Certifying the spin gap of the anion of [3]radialene in the Pariser–Parr–Pople model

The neutral parent is C₆H₆, with the SMILES C=C1C(=C)C1=C. Its six carbons, numbered in that order, have one π orbital each, and the six bonds are 1–2–3–4, 5–6, 2–5 and 3–5. The Hamiltonian is H = −t Σ hᵢⱼ + U Σ nᵢ↑nᵢ↓ + Σ Vᵢⱼ(nᵢ − 1)(nⱼ − 1), where hᵢⱼ = Σσ (c†ᵢσ cⱼσ + h.c.) hops along a bond. Here t = 2.4 eV and U = 11.13 eV. The geometry is idealized as flat, with bonds of 1.4 Å, regular rings and radial bonds from the rings. The last sum has each pair of atoms once. At r Å apart, Vᵢⱼ is the Mataga–Nishimoto form U/(1 + Ur/14.4) rounded to 0.01 eV, which at the shortest distances gives 5.35 eV at 1.40 Å, 3.60 eV at 2.705 Å and 2.81 eV at 3.825 Å.

For seven π electrons in this finite lattice model, E(S) is the lowest energy with total spin S. Which spin lies lowest, and by how much?

Bounds are rounded outwards (lower ones down, upper ones up). Gaps and percentages come from the rounded numbers.

The Hückel levels are −5.794, −1.483 (twice), 0.994 and 3.883 (twice) eV, so seven free electrons leave an open shell, with one in the orbital at 0.994 eV. Atom by atom, the frontier orbital is (0.53, −0.22, −0.22, 0.53, −0.22, 0.53) at 0.994 eV.

S | multiplets | free electrons | E(S) ≤ (numerical eigenvector)
1/2 | 210 | −16.53 | −1.175
3/2 | 84 | −11.16 | 1.971
5/2 | 6 | −5.79 | 5.336

The trial states suggest Δ = E(3/2) − E(1/2) ≈ 3.146 eV, but a positive lower bound on Δ needs a lower bound on E(3/2) above −1.175 eV. We minimize ⟨H⟩ over moments for which ⟨A†B⟩ is a positive semidefinite matrix, and verify the dual solution in interval arithmetic. The sector enters as ⟨A†Z⟩ = 0 for Z = Σnᵢ − 7 and the total Sᶻ − S and S⁺, which annihilate a multiplet's top state. Operators that lead to an impossible sector are set to annihilate the state. Moments are averaged over the six permutations of the atoms that preserve H. Rung 0 draws A and B from 1, cᵢσ, nᵢ, nᵢ↑nᵢ↓, cᵢ↑cᵢ↓ and the spins Sᵢ, and each later rung adds a family, all together with adjoints, spin-rotated images and i ↔ j.

rung | added | moments | seconds | E(1/2) ≥ | E(3/2) ≥ | Δ ≥ | Δ ≤
0 | – | 52 and 52 | 0.1 | −5.887 | −0.726 | 0.449 | 7.858
1 | nᵢ↓cᵢ↑ on the 6 atoms | 72 and 72 | 0.2 | −2.697 | 0.233 | 1.408 | 4.668
2 | c†c and cc on all 15 pairs (the D, Q and G conditions) | 232 and 232 | 1.9 | −1.316 | 1.964 | 3.139 | 3.287
3 | Sᶻᵢcⱼ↑ + S⁻ᵢcⱼ↓ on the 6 bonds | 267 and 267 | 2.7 | −1.296 | 1.964 | 3.139 | 3.267
4 | nᵢcⱼ↑ on the 6 bonds | 323 and 323 | 2.8 | −1.251 | 1.964 | 3.139 | 3.222
5 | c†ⱼ↓cᵢ↑cᵢ↓ on the 6 bonds | 393 and 393 | 3.6 | −1.223 | 1.967 | 3.142 | 3.194
6 | Sᶻᵢcₖ↑ + S⁻ᵢcₖ↓ on the 6 pairs i, k two bonds apart | 499 and 499 | 6.1 | −1.209 | 1.967 | 3.142 | 3.180
7 | the spin-½ parts of c†cc, one factor per atom, on the 7 connected triples | 809 and 809 | 31 | −1.183 | 1.970 | 3.145 | 3.154

Rung 0 is the first to prove Δ > 0, and the last bracket is 0.29% as wide as the expected gap. For the other spins, a certified diagonalization gives E(5/2) ≥ 5.335 eV. So the ground state is a doublet, and these bounds put every other spin at least 3.145 eV higher. Here the sectors are small enough for verified Cholesky factorizations of H − E. With the numerical eigenvectors they give −1.1753 ≤ E(1/2) ≤ −1.1752 eV and 1.9701 ≤ E(3/2) ≤ 1.9702 eV, so 3.1453 ≤ Δ ≤ 3.1455 eV. The differences of each rung's two lower bounds, 2.930, 3.280, 3.260, 3.215, 3.190, 3.176 and 3.153 eV from rung 1 on, are only estimates. At rung 7, a rotation-invariant mixture with only ⟨S²⟩ ≥ 15/4 has 355 moments and gives E(3/2) ≥ 1.151 eV, a loss of 0.819 eV. Keeping Sᶻ = 3/2 but dropping the condition on S⁺ gives 1.970 eV, with no loss at these digits.

Some uncertified moments at rung 7, beside the symmetry-averaged trial states', are:

moment | S = 1/2, optimum | S = 1/2, trial | S = 3/2, optimum | S = 3/2, trial
⟨Sᶻ₁⟩ | 0.188 | 0.188 | 0.328 | 0.328
⟨Sᶻ₂⟩ | −0.022 | −0.021 | 0.172 | 0.172
⟨h₁₂⟩ | 1.337 | 1.339 | 0.776 | 0.776
⟨h₂₃⟩ | 0.787 | 0.787 | 0.694 | 0.694
electrons per orbital at −5.794 | 1.974 | 1.974 | 1.984 | 1.984
electrons per orbital at −1.483 | 1.903 | 1.904 | 1.459 | 1.459
electrons per orbital at 0.994 | 1.018 | 1.018 | 1.004 | 1.004
electrons per orbital at 3.883 | 0.101 | 0.100 | 0.547 | 0.547

For the plain Hubbard model on the same graph, in units of t, the first rungs give these lower bounds on Δ.

model | E(1/2) ≤ | E(3/2) ≤ | difference | rung 1 | rung 2 | rung 3 | rung 4 | rung 5 | rung 6 | rung 7
Hubbard, U = 1t | −4.962 | −3.194 | 1.768 | 1.559 | 1.767 | 1.767 | 1.767 | 1.767 | 1.767 | 1.767
Hubbard, U = 2t | −3.243 | −1.847 | 1.396 | 1.016 | 1.395 | 1.395 | 1.395 | 1.395 | 1.395 | 1.395
Hubbard, U = 4t | −0.301 | 0.602 | 0.903 | 0.304 | 0.902 | 0.902 | 0.902 | 0.902 | 0.902 | 0.902